Order of two Bloch levels at Γ in a hexagonal lattice with plane group p6

A particle in the infinite continuum has H = −∇² + V, with

V = 0.3 C₁ − 0.3 C₂
C₁ = cos x + cos y + cos(x − y)
C₂ = cos(3x − y) + cos(2x − 3y) + cos(x + 2y)

The coordinates are the phases bᵢ·r of the cell's reciprocal basis, so ∇² = ∂x² + ∂x∂y + ∂y², with energies in units of ħ²b₁²/2m. Reciprocal vectors G = (h, j) have integer entries, and |G|² = h² + hj + j².

At Bloch vector k = (0, 0), sector A is even under (x, y) → (y, −x + y). Sector B is odd under (y, −x + y). Bound their lowest levels, E_A and E_B, and Δ = E_B − E_A.

Bounds are rounded outwards (lower ones down, upper ones up). Percentages, and bounds on Δ for this V, come from the printed numbers.

Term by term V ≥ −(0.3×3 + 0.3×3) = −1.8, and subdividing the cell proves V ≥ v = −1.08.

Sector A has symmetrized waves of kinetic energy 0, 1, 3, …, of which nine are needed.

function | kinetic energy t | mean square
f₁ = 1 | 0 | 1
f₂ = cos x + cos y + cos(x − y) | 1 | 3/2
f₃ = cos(2x − y) + cos(x − 2y) + cos(x + y) | 3 | 3/2
f₄ = cos 2x + cos 2y + cos(2x − 2y) | 4 | 3/2
f₅ = cos(3x − y) + cos(2x − 3y) + cos(x + 2y) | 7 | 3/2
f₆ = cos(3x − 2y) + cos(2x + y) + cos(x − 3y) | 7 | 3/2
f₇ = cos 3x + cos 3y + cos(3x − 3y) | 9 | 3/2
f₈ = cos(4x − 2y) + cos(2x − 4y) + cos(2x + 2y) | 12 | 3/2
f₉ = cos(4x − y) + cos(3x − 4y) + cos(x + 3y) | 13 | 3/2

C₁f₁ = f₂
C₂f₁ = f₅
Vf₁ = 0.3 f₂ − 0.3 f₅
C₁f₂ = (3/2) f₁ + f₂ + f₃ + (1/2) f₄
C₂f₂ = (1/2) f₃ + (1/2) f₄ + (1/2) f₆ + (1/2) f₇ + (1/2) f₈ + (1/2) f₉
Vf₂ = 0.45 f₁ + 0.3 f₂ + 0.15 f₃ − 0.15 f₆ − 0.15 f₇ − 0.15 f₈ − 0.15 f₉

So f₁ has energy θ = 0, and squared couplings (after normalization) w₂ = 0.3²×(3/2) = 0.135 and w₅ = 0.3²×(3/2) = 0.135. Orthogonal to f₁ and f₂, H ≥ t + v ≥ 3 − 1.08 = 1.92. So E = −0.119 is a lower bound if the Schur complement of H − E on f₁ and f₂ is nonnegative. Each other function lowers that by at most the product of its couplings over t + v − E, which leaves [[a, b], [b, c]], with
a = 0.119 − 0.135/6.039 ≥ 0.0966
c = 2.1285 − 0.03375/2.039 − 0.03375/6.039 − 0.03375/8.039 − 0.03375/11.039 − 0.03375/12.039 ≥ 2.0963
b = 0.45
As a > 0 and ac ≥ b², E_A ≥ −0.119. From above, f₁ + u f₂ has energy (0.9 u + 1.95 u²)/(1 + 1.5 u²), and u = −0.21 gives E_A ≤ −0.096.

Sector B starts at t = 1, 3, 4, …, of which eleven are needed.

function | t | mean square
g₁ = sin x − sin y − sin(x − y) | 1 | 3/2
g₂ = sin(2x − y) − sin(x − 2y) − sin(x + y) | 3 | 3/2
g₃ = sin 2x − sin 2y − sin(2x − 2y) | 4 | 3/2
g₄ = sin(3x − y) − sin(2x − 3y) − sin(x + 2y) | 7 | 3/2
g₅ = sin(3x − 2y) − sin(2x + y) − sin(x − 3y) | 7 | 3/2
g₆ = sin 3x − sin 3y − sin(3x − 3y) | 9 | 3/2
g₇ = sin(4x − 2y) − sin(2x − 4y) − sin(2x + 2y) | 12 | 3/2
g₈ = sin(4x − y) − sin(3x − 4y) − sin(x + 3y) | 13 | 3/2
g₉ = sin(4x − 3y) − sin(3x + y) − sin(x − 4y) | 13 | 3/2
g₁₀ = sin 4x − sin 4y − sin(4x − 4y) | 16 | 3/2
g₁₁ = sin(5x − 2y) − sin(3x − 5y) − sin(2x + 3y) | 19 | 3/2

C₁g₁ = −g₁ + (1/2) g₃
C₂g₁ = −(1/2) g₂ + (1/2) g₃ + (1/2) g₅ − (1/2) g₆ − (1/2) g₇ + (1/2) g₈
Vg₁ = −0.3 g₁ + 0.15 g₂ − 0.15 g₅ + 0.15 g₆ + 0.15 g₇ − 0.15 g₈
C₁g₂ = (1/2) g₄ + (1/2) g₅
C₂g₂ = −(1/2) g₁ − (1/2) g₃ − (1/2) g₅ − (1/2) g₉ − (1/2) g₁₀ + (1/2) g₁₁
Vg₂ = 0.15 g₁ + 0.15 g₃ + 0.15 g₄ + 0.3 g₅ + 0.15 g₉ + 0.15 g₁₀ − 0.15 g₁₁

Here θ = 1 − 0.3 = 0.7, and w₂ = 0.15² = 0.0225, w₅ = 0.15² = 0.0225, w₆ = 0.15² = 0.0225, w₇ = 0.15² = 0.0225 and w₈ = 0.15² = 0.0225. Keeping g₁ and g₂, with E = 0.6773 below 4 − 1.08:
a = 0.0227 − 0.0225/5.2427 − 0.0225/7.2427 − 0.0225/10.2427 − 0.0225/11.2427 ≥ 0.0111
c = 2.3227 − 0.0225/2.2427 − 0.1125/5.2427 − 0.0225/11.2427 − 0.0225/14.2427 − 0.0225/17.2427 ≥ 2.28632
|b| = |0.15 + 0.045/5.2427| ≤ 0.15859
As a > 0 and ac ≥ b², E_B ≥ 0.6773. From above, g₁ + u g₂ has energy (0.7 + 0.3 u + 3 u²)/(1 + u²), and u = −0.065 gives E_B ≤ 0.6903.

So far 0.7733 ≤ Δ ≤ 0.8093, which already puts A lower. Now let P project on a sector's n functions of least kinetic energy, listed above or not. Ritz's upper bound ignores the rest. Schur's lower bound keeps the couplings to them, but lowers V to −1.08 among them. Aronszajn's lowers W = V + 1.08 ≥ 0 to WP(PWP)⁻¹PW, and also bounds the second level, which Temple's inequality needs.

sector | n | Ritz (upper) | Schur | Aronszajn | Temple | (upper − best lower)/splitting | time
A | 1 | 0.00 | −0.42 | −0.36 | −0.73 | 45% | 4 ms
A | 3 | −0.097 | −0.119 | −0.118 | −0.187 | 2.6% | 6 ms
A | 7 | −0.11601 | −0.11640 | −0.11640 | −0.11905 | 0.049% | 6 ms
A | 16 | −0.1163639 | −0.1163666 | −0.1163666 | −0.1164112 | 0.00034% | 5 ms
B | 1 | 0.700 | 0.670 | 0.671 | 0.611 | 3.6% | 3 ms
B | 3 | 0.691 | 0.677 | 0.677 | 0.647 | 1.8% | 3 ms
B | 7 | 0.6809 | 0.6785 | 0.6786 | 0.6695 | 0.29% | 3 ms
B | 16 | 0.6787503 | 0.6787483 | 0.6787483 | 0.6787262 | 0.00025% | 4 ms

Hence 0.7951122 ≤ Δ ≤ 0.7951169, and A is lower. Among all the levels at this k (uncertified), E_A is band 1 and E_B is band 2.

First-order perturbation theory gives Δ = 0.7. Second order gives 0 − 0.135/1 − 0.135/7 ≈ −0.154286 for A, which is provably too low, by about 4.8% of |Δ|. For B it gives 0.7 − 0.0225/2 − 0.0225/6 − 0.0225/8 − 0.0225/11 − 0.0225/12 ≈ 0.678267, which is provably too low, by about 0.061% of |Δ|.

With λV in place of V, the two unrounded second-order sums predict Δ ≈ 1 − 0.3 λ + 0.1326 λ².

λ | predicted | certified Δ
−1 | 1.43 | [1.45, 1.46]
0.25 | 0.933 | [0.932, 0.933]
0.5 | 0.883 | [0.878, 0.879]
1 | 0.833 | [0.795, 0.796]
2 | 0.930 | [0.681, 0.682]
4 | 1.92 | [0.522, 0.523]